Freezing one spin at a time: a lower bound for a 15-site piece of the square lattice in the attractive Hubbard model

The sites, with one orbital each, lie on a square grid:

     1   2
         3
 4   5   6   7   8
 9  10      11  12
    13  14  15

The 17 nearest-neighbour bonds are 1–2–3, 4–5–6–7–8, 9–10, 11–12, 13–14–15, 3–6, 4–9, 5–10, 7–11, 8–12, 10–13 and 11–15. The Hamiltonian is H = −t Σ hᵢⱼ + U Σ nᵢ↑nᵢ↓, where hᵢⱼ = Σσ (c†ᵢσ cⱼσ + h.c.) hops along a bond. Here t = 1 and U = −4, so energies are in units of t.

We bound E₀, the lowest energy of this finite lattice model with 10 electrons, from below using only 15×15 matrices.

Bounds are rounded outwards (lower ones down, upper ones up), unless marked “about”. Gaps and percentages come from the printed numbers.

The one-electron levels are ±2.488, ±2.136, ±1.732, ±1.414, ±0.899, ±0.662 and 0 (three times), so 10 free electrons close a shell below a gap of 0.237. Minimizing the one-body part and the interaction separately gives about −37.34. From above, the best determinant found gives −26.300 and a matrix-product state of bond dimension 200 gives E₀ ≤ −28.068, a correlation energy of 1.768.

Every multiplet has a state with five electrons of each spin. Write H = H↑ + H↓, where H↑ has the up spins' one-body terms and half of the interaction. The down electrons don't move in H↑ (a Falicov–Kimball model), so its minimum is found by freezing them on five sites, lowering those by 2, and filling the lowest five levels. H↓ has the same minimum. There are 3,003 patterns, in 1,552 symmetry classes, and all were bounded in interval arithmetic in 0.1 s. These are the lowest eight and the highest two. A bond is cut if just one of its ends holds a frozen electron.

frozen on | equivalent patterns | bonds cut | moving electrons there | energy ≥
{2, 6, 10, 11, 14} | 1 | 13 | 3.74 | −14.5459
{2, 6, 9, 11, 14} | 2 | 12 | 3.67 | −14.4791
{2, 4, 6, 11, 13} | 2 | 12 | 3.70 | −14.4508
{2, 6, 9, 11, 13} | 2 | 12 | 3.70 | −14.4469
{2, 6, 8, 10, 14} | 2 | 12 | 3.68 | −14.4155
{2, 6, 9, 12, 14} | 1 | 11 | 3.62 | −14.3902
{2, 4, 6, 10, 11} | 2 | 13 | 3.80 | −14.3842
{2, 5, 7, 13, 15} | 1 | 12 | 3.75 | −14.3609
{1, 4, 8, 9, 12} | 1 | 5 | 2.86 | −13.0311
{4, 5, 8, 9, 12} | 2 | 5 | 3.04 | −13.0063

With {2, 6, 10, 11, 14} frozen, the filled levels are −3.535, −3.125, −3, −2.628 and −2.258, and the next is −1.000. No pattern cuts more than its 13 bonds. Before rounding, the filled levels add up to the table's first energy, so E₀ ≥ 2×(−14.5459) = −29.0918. That closes 89% of the distance from −37.34 to the upper bound and leaves 58% of the correlation energy.

Nothing yet makes the frozen and the moving electrons share one density, as the two spins do at Sᶻ = 0 in any multiplet. Adding Σ wᵢ(nᵢ↑ − nᵢ↓) to H↑ and subtracting it from H↓ leaves H unchanged, and keeps the halves mirror images. A moving electron now pays wᵢ and a frozen one −wᵢ. The table gives mean densities per spin and site for the pattern above, each rounded on its own, and tuned values of w, with w₁ = 0.

equivalent sites | frozen | moving | trial state | w
1 | 0 | 0.11 | 0.23 | 0
2 | 1 | 0.80 | 0.60 | −0.57
3 | 0 | 0.16 | 0.25 | −0.48
4, 8 | 0 | 0.05 | 0.22 | −0.09
5, 7 | 0 | 0.17 | 0.30 | −0.28
6 | 1 | 0.76 | 0.56 | −0.66
9, 12 | 0 | 0.12 | 0.29 | −0.09
10, 11 | 1 | 0.69 | 0.35 | −0.33
13, 15 | 0 | 0.15 | 0.28 | −0.35
14 | 1 | 0.80 | 0.46 | −0.45

lowest patterns now | bonds cut | filled levels' sum ≥ | Σw over the pattern | energy ≥
{3, 4, 7, 13, 15} | 11 | −15.8767 | −1.55 | −14.3267
{2, 5, 7, 13, 15} | 12 | −16.1559 | −1.83 | −14.3259
{2, 5, 7, 9, 14} | 12 | −15.9958 | −1.67 | −14.3258
{3, 5, 8, 11, 13} | 12 | −15.8557 | −1.53 | −14.3257
{2, 5, 9, 11, 14} | 12 | −16.0440 | −1.72 | −14.3240
{1, 4, 6, 11, 13} | 11 | −15.7536 | −1.43 | −14.3236

So E₀ ≥ 2×(−14.3267) = −28.6534, and the gap shrinks by 43%, to 33% of the correlation energy. For other U and electron numbers N the same steps give:

U | N | a lowest pattern at w = 0 | bonds cut | E₀ ≥ | with tuned w | E₀ ≤ (determinant)
0.5 | 10 | {4, 8, 9, 13, 15} | 8 | −16.691 | −16.543 | −16.466
2 | 10 | {1, 4, 8, 9, 13} | 7 | −15.307 | −14.962 | −13.916
4 | 10 | {1, 4, 8, 9, 13} | 7 | −14.280 | −13.739 | −11.202
8 | 10 | {1, 2, 3, 4, 9} | 3 | −13.496 | −12.811 | −8.770
16 | 10 | {1, 2, 3, 4, 9} | 3 | −13.191 | −12.393 | −8.669
−4 | 4 | {7, 10} | 6 | −12.793 | −12.430 | −11.241
−4 | 6 | {6, 10, 11} | 9 | −18.604 | −18.137 | −16.541
−4 | 8 | {2, 6, 10, 11} | 11 | −23.912 | −23.572 | −21.450
−4 | 12 | {2, 4, 6, 10, 11, 14} | 15 | −33.869 | −33.512 | −30.954
−4 | 14 | {2, 4, 6, 8, 10, 11, 14} | 17 | −38.632 | −38.305 | −35.608
−4 | 16 | {1, 3, 5, 7, 9, 12, 13, 15} | 17 | −42.632 | −42.305 | −39.608